Two-dimensional Be³⁺ at the focus of a parabola and in an electric field of 500: a lower bound from the local energy, built term by term

An electron moves in the xz plane at distance r from a nucleus of charge 4 fixed at the origin. An electric field of 500 is parallel to z. A hard wall confines it to r − z ≤ 0.4. E is the ground-state energy. In atomic units
  H = −∇²/2 + V, with V = 500z − 4/r.
A large variational calculation gives E ≈ −26.1697 (computed). The task is to prove a lower bound without a basis set.

The configurations are |z| ≤ r with r − z ≤ 0.4. The lowest state is unique and has no nodes, so it is a function of r and z. With Δ = ∇²,
  |∇r|² = 1, |∇z|² = 1, ∇r·∇z = z/r, Δr = 1/r, Δz = 0.

The local energy of φ = exp(−S) is
  W = Hφ/φ = V + ΔS/2 − |∇S|²/2.
For any state ψ of this form, integration by parts gives ⟨ψ|H − W|ψ⟩ = ∫|∇ψ − ψ∇φ/φ|²/2 ≥ 0, so E ≥ inf W (Barta's inequality). Here S must be finite inside the region. It may have cusps, but no kink across a line, which would add a delta function to W. W is concave in the coefficients of S, so optimizing them is a convex problem with one constraint for each configuration, and only a few constraints are active. Adding a multiple of f to S changes W at the rate Δf/2 − ∇S·∇f. It can raise the best bound by at most its coefficient times the sum of these rates, weighted by the active constraints' Lagrange multipliers. Limits are for ε → 0⁺. Where W diverges, the constraint is that its leading coefficient is not negative, and the rates are those of that coefficient. The rates use the printed coefficients. Multipliers and optimized values are only computed. The multipliers add up to 1, apart from those where W diverges, and negligible ones are left out. “Proved” means that W ≥ the bound, with its denominators cleared, was verified rigorously for all configurations by Bernstein subdivision. Proved bounds are rounded down, and the gaps and their percentages come from the bounds and E as printed.

Start with S = αr + βz + γ ln(0.4 − r + z), for which
  W = (α − 8)/(2r) + 500z − γ/(2r(0.4 − r + z)) − γ/(0.4 − r + z)² + γz/(r(0.4 − r + z)²) − (α − γ/(0.4 − r + z))²/2 − (β + γ/(0.4 − r + z))²/2 − z(α − γ/(0.4 − r + z))(β + γ/(0.4 − r + z))/r.
With γ = −0.8, β = 5.3 and α = 6.4, E ≥ −49 is proved, which leaves a gap of 23 to the computed E.
At the optimum, the active constraints are:
  (1) r = 0.153, z = −0.111 (at 137° to +z): multiplier 0.56
  (2) r = 0.021, z = 0.021 (along +z): W = −α²/2 − αβ − β²/2 + 500α/21 − 1250γ/21 − 7559/42, multiplier 0.44
Constraint (2) lies on r = ℓ, z = ℓ for some ℓ, where
  W = (2α − 5γ − 16)/(4ℓ) − (α + β)²/2 + 500ℓ.

Each new term comes from a scan of simple ones, with constants sized from the variational wave function. Every candidate in turn is added, with all the coefficients roughly optimized, and one is picked by how much of the gap it closes, with a penalty for a long Δf. The other candidates shown are sampled afterwards, favouring those that gain, but leaving out any that beat it or nearly tie. Pairs of the candidates shown are tried too, though some may be skipped. A pair is kept only if it looks clearly better than those tried that include the term picked and have no tiny coefficient. The search also tries dropping a term that it added earlier, or changing any constant in it. These tries are reported only when they are adopted.

Round 1. About 55 candidates are tried for a term δf, including these:
  f = r²/(0.03 + r), Δf = 4/(0.03 + r) − 5r/(0.03 + r)² + 2r²/(0.03 + r)³.
  f = ln(0.3 + r), Δf = 1/(r(0.3 + r)) − 1/(0.3 + r)².
  f = (r − z)², Δf = 6 − 6z/r.
  f = z/(0.3 + r)², Δf = 6z/(0.3 + r)⁴ − 6z/(r(0.3 + r)³).
  f = ln(0.03 + r), Δf = 1/(r(0.03 + r)) − 1/(0.03 + r)².
With all the coefficients optimized again:
  f | rates at (1), (2) | weighted sum | best δ | bound
  r²/(0.03 + r) | −9.04, 14.7 | 1.4 | 0.58 | −47.2
  ln(0.3 + r) | −23.3, 32.9 | 1.4 | 0.82 | −47.5
  (r − z)² | −6.5, 0 | −3.6 | −3.4 | −40.5
  z/(0.3 + r)² | 31, −180 | −62 | −0.35 | −32.1
  ln(0.03 + r) | −66, 45 | −17 | −0.026 | −47.6
Keep z/(0.3 + r)², so that S = αr + βz + γ ln(0.4 − r + z) + δz/(0.3 + r)².
With δ = −0.35, γ = −1, β = 9 and α = 5.51, E ≥ −32.3 is proved, which leaves a gap of 6.1.
At the optimum, the active constraints are:
  (1) r = 0.139, z = −0.053 (at 112° to +z): multiplier 0.83
  (2) r = 0.06, z = 0.06 (along +z): multiplier 0.11
  (3) r = 0.0056, z = −0.0056 (along −z): multiplier 0.06
  (4) r = 0.2, z = 2ε − 0.2 (at the wall, along −z): ε²W → −γ²/2 − γ/2, multiplier 29
Constraint (3) lies on r = ℓ, z = −ℓ for some ℓ, where
  W = (α − 8)/(2ℓ) − 500ℓ − 5γ/(4ℓ(1 − 5ℓ)) − 25γ/(2(1 − 5ℓ)²) + 3δ/(0.3 + ℓ)³ − 3δℓ/(0.3 + ℓ)⁴ − (α − β − 5γ/(1 − 5ℓ) − δ/(0.3 + ℓ)² + 2δℓ/(0.3 + ℓ)³)²/2.

Round 2. About 50 candidates are tried for a term ηf, including these:
  f = z/(0.03 + r)², Δf = 6z/(0.03 + r)⁴ − 6z/(r(0.03 + r)³).
  f = (r − z)⁴, Δf = 28(r − z)³/r.
  f = z³/(0.3 + r)³, Δf = 6z/(0.3 + r)³ − 21z³/(r(0.3 + r)⁴) + 12z³/(0.3 + r)⁵.
  f = 1/(0.1 + r − z), Δf = −1/(r(0.1 + r − z)²) + 4/(0.1 + r − z)³ − 4z/(r(0.1 + r − z)³).
  f = (r − z)³, Δf = 15r + 15z²/r − 30z.
  f = (r − z)²/(0.03 + r), Δf = 600(9 + 350r + 250z + 5000r² + 5000rz)(r − z)/(r(3 + 100r)³).
With all the coefficients optimized again:
  f | rates at (1), (2), (3), (4) | weighted sum | best η | bound
  z/(0.03 + r)² | −110, −850, 59000, 0 | 3400 | 0.00018 | −31.9
  (r − z)⁴ | 0.42, 0, 0.0035, 0 | 0.35 | 9.0 | −29.6
  z³/(0.3 + r)³ | −1.6, −0.63, −0.53, 0 | −1.4 | −0.99 | −30.8
  1/(0.1 + r − z) | 190, −830, −3500, 0 | −140 | −0.0025 | −31.9
  (r − z)³ | 0.84, 0, 0.16, 0 | 0.71 | 2.7 | −30.9
  (r − z)²/(0.03 + r) | −3.0, 0, 120, 0 | 4.7 | 0.066 | −31.9
Keep (r − z)⁴, so that S = αr + βz + γ ln(0.4 − r + z) + δz/(0.3 + r)² + η(r − z)⁴.
With η = 9, δ = −0.34, γ = −0.979, β = 8.65 and α = 5.62, E ≥ −29.7 is proved, which leaves a gap of 3.5.
At the optimum, the active constraints are:
  (1) r = 0.146, z = −0.056 (at 113° to +z): multiplier 0.56
  (2) r = 0.057, z = 0.057 (along +z): multiplier 0.24
  (3) r = 0.013, z = −0.013 (along −z): multiplier 0.16
  (4) r = 0.24, z = −0.1 (at 115° to +z): multiplier 0.04

Round 3. About 50 candidates are tried for a term ζf, including these:
  f = z³/r², Δf = 6z/r² − 8z³/r⁴.
  f = z²/(3/1000 + r²), Δf = 2/(3/1000 + r²) − 12z²/(3/1000 + r²)² + 8r²z²/(3/1000 + r²)³.
  f = z/(0.03 + r), Δf = 2z/(0.03 + r)³ − 3z/(r(0.03 + r)²).
  f = r² − z², Δf = 2.
  f = z³/(0.3 + r)³.
  f = ln(0.02 + r² − z²), Δf = 2/(0.02 + r² − z²) − 4r²/(0.02 + r² − z²)² + 4z²/(0.02 + r² − z²)².
  f = z/(0.1 + r)², Δf = 6z/(0.1 + r)⁴ − 6z/(r(0.1 + r)³).
With all the coefficients optimized again:
  f | rates at (1), (2), (3), (4) | weighted sum | best ζ | bound
  z³/r² | −6.4, −30, 82, 2.4 | 2.4 | no gain (meaning under about 1% of what is left to gain)
  z²/(3/1000 + r²) | 32, −280, 180, −19 | −21 | −0.0041 | −29.54
  z/(0.03 + r) | 3.7, −160, 740, 40 | 84 | 0.012 | −28.96
  r² − z² | −1.6, 1, 1, −8.1 | −0.82 | −0.85 | −29.27
  z³/(0.3 + r)³ | −1.5, −0.39, −1.0, 1.3 | −1.0 | −0.95 | −28.90
  ln(0.02 + r² − z²) | −67, 50, 50, −140 | −23 | −0.025 | −29.32
  z/(0.1 + r)² | −4.1, −630, 2200, 42 | 200 | 0.0068 | −28.86
Keep z/(0.1 + r)², so that S = αr + βz + γ ln(0.4 − r + z) + δz/(0.3 + r)² + η(r − z)⁴ + ζz/(0.1 + r)².
With ζ = 0.007, η = 10, δ = −0.43, γ = −0.98, β = 9.1 and α = 5.56, E ≥ −29 is proved, which leaves a gap of 2.8.
At the optimum, the active constraints are:
  (1) r = 0.105, z = −0.033 (at 108° to +z): multiplier 0.827
  (2) r = 0.056, z = 0.056 (along +z): multiplier 0.08
  (3) r = 0.037, z = −0.037 (along −z): multiplier 0.07
  (4) r = 0.259, z = −0.099 (at 112° to +z): multiplier 0.02
  (5) r = 0.0004, z = 0.0004 (along +z): multiplier 0.003

Round 4. About 50 candidates are tried for a term κf, including these:
  f = ln(3/1000 + r²), Δf = 4/(3/1000 + r²) − 4r²/(3/1000 + r²)².
  f = ln(0.02 + r² − z²).
  f = (r − z)².
  f = r², Δf = 4. It makes ε²W → −2κ² at r = 1/ε, z = 1/ε, so κ = 0.
  f = z/(0.01 + r²), Δf = 8r²z/(0.01 + r²)³ − 8z/(0.01 + r²)².
  f = 1/(0.03 + r − z), Δf = −1/(r(0.03 + r − z)²) + 4/(0.03 + r − z)³ − 4z/(r(0.03 + r − z)³).
  f = z³/(0.3 + r)², Δf = 6z/(0.3 + r)² − 14z³/(r(0.3 + r)³) + 6z³/(0.3 + r)⁴.
With all the coefficients optimized again:
  f | rates at (1), (2), (3), (4), (5) | weighted sum | best κ | bound
  ln(3/1000 + r²) | −92, −67, 220, −270, 660 | −69 | −0.0023 | −28.78
  ln(0.02 + r² − z²) | −46, 50, 50, −180, 50 | −34 | −0.0078 | −28.72
  (r − z)² | 1.7, 0, 4.4, −43, 0 | 0.85 | 0.41 | −28.71
  z/(0.01 + r²) | 16.1, −1480, 1360, 65.7, −1080 | −12 | −0.0033 | −28.83
  1/(0.03 + r − z) | 680, −9900, 3300, 470, −1400000 | −4200 | −0.000049 | −28.74
  z³/(0.3 + r)² | −0.58, 0.047, −0.56, 1.5, 0.013 | −0.49 | −2.1 | −28.12
Keep z³/(0.3 + r)², so that S = αr + βz + γ ln(0.4 − r + z) + δz/(0.3 + r)² + η(r − z)⁴ + ζz/(0.1 + r)² + κz³/(0.3 + r)².
With κ = −2, ζ = 0.007, η = 8, δ = −0.426, γ = −0.994, β = 9.03 and α = 5.52, E ≥ −28.18 is proved, which leaves a gap of 2.0.

So far, S = 5.52r + 9.03z − 0.994 ln(0.4 − r + z) − 0.426z/(0.3 + r)² + 8(r − z)⁴ + 0.007z/(0.1 + r)² − 2z³/(0.3 + r)²
gives E ≥ −28.18. The gap is 8.8% of the first one. Optimized, all the terms give −28.1, and leaving out one that was added earlier would give:
  without z/(0.3 + r)²: −36.1
  without (r − z)⁴: −30.4
  without z/(0.1 + r)²: −28.9

The search went further. Those steps are left out, as each gained little or was not proved, but they did lead to a better bound. The best one proved is E ≥ −27.87, which leaves a gap of 1.7, and comes from
  S = 5.51r + 9.37z − 0.999 ln(0.4 − r + z) − 0.473z/(0.3 + r)² + 4.1(r − z)⁴ + 0.009z/(0.1 + r)² − 2z³/(0.3 + r)² + 2(r − z)³.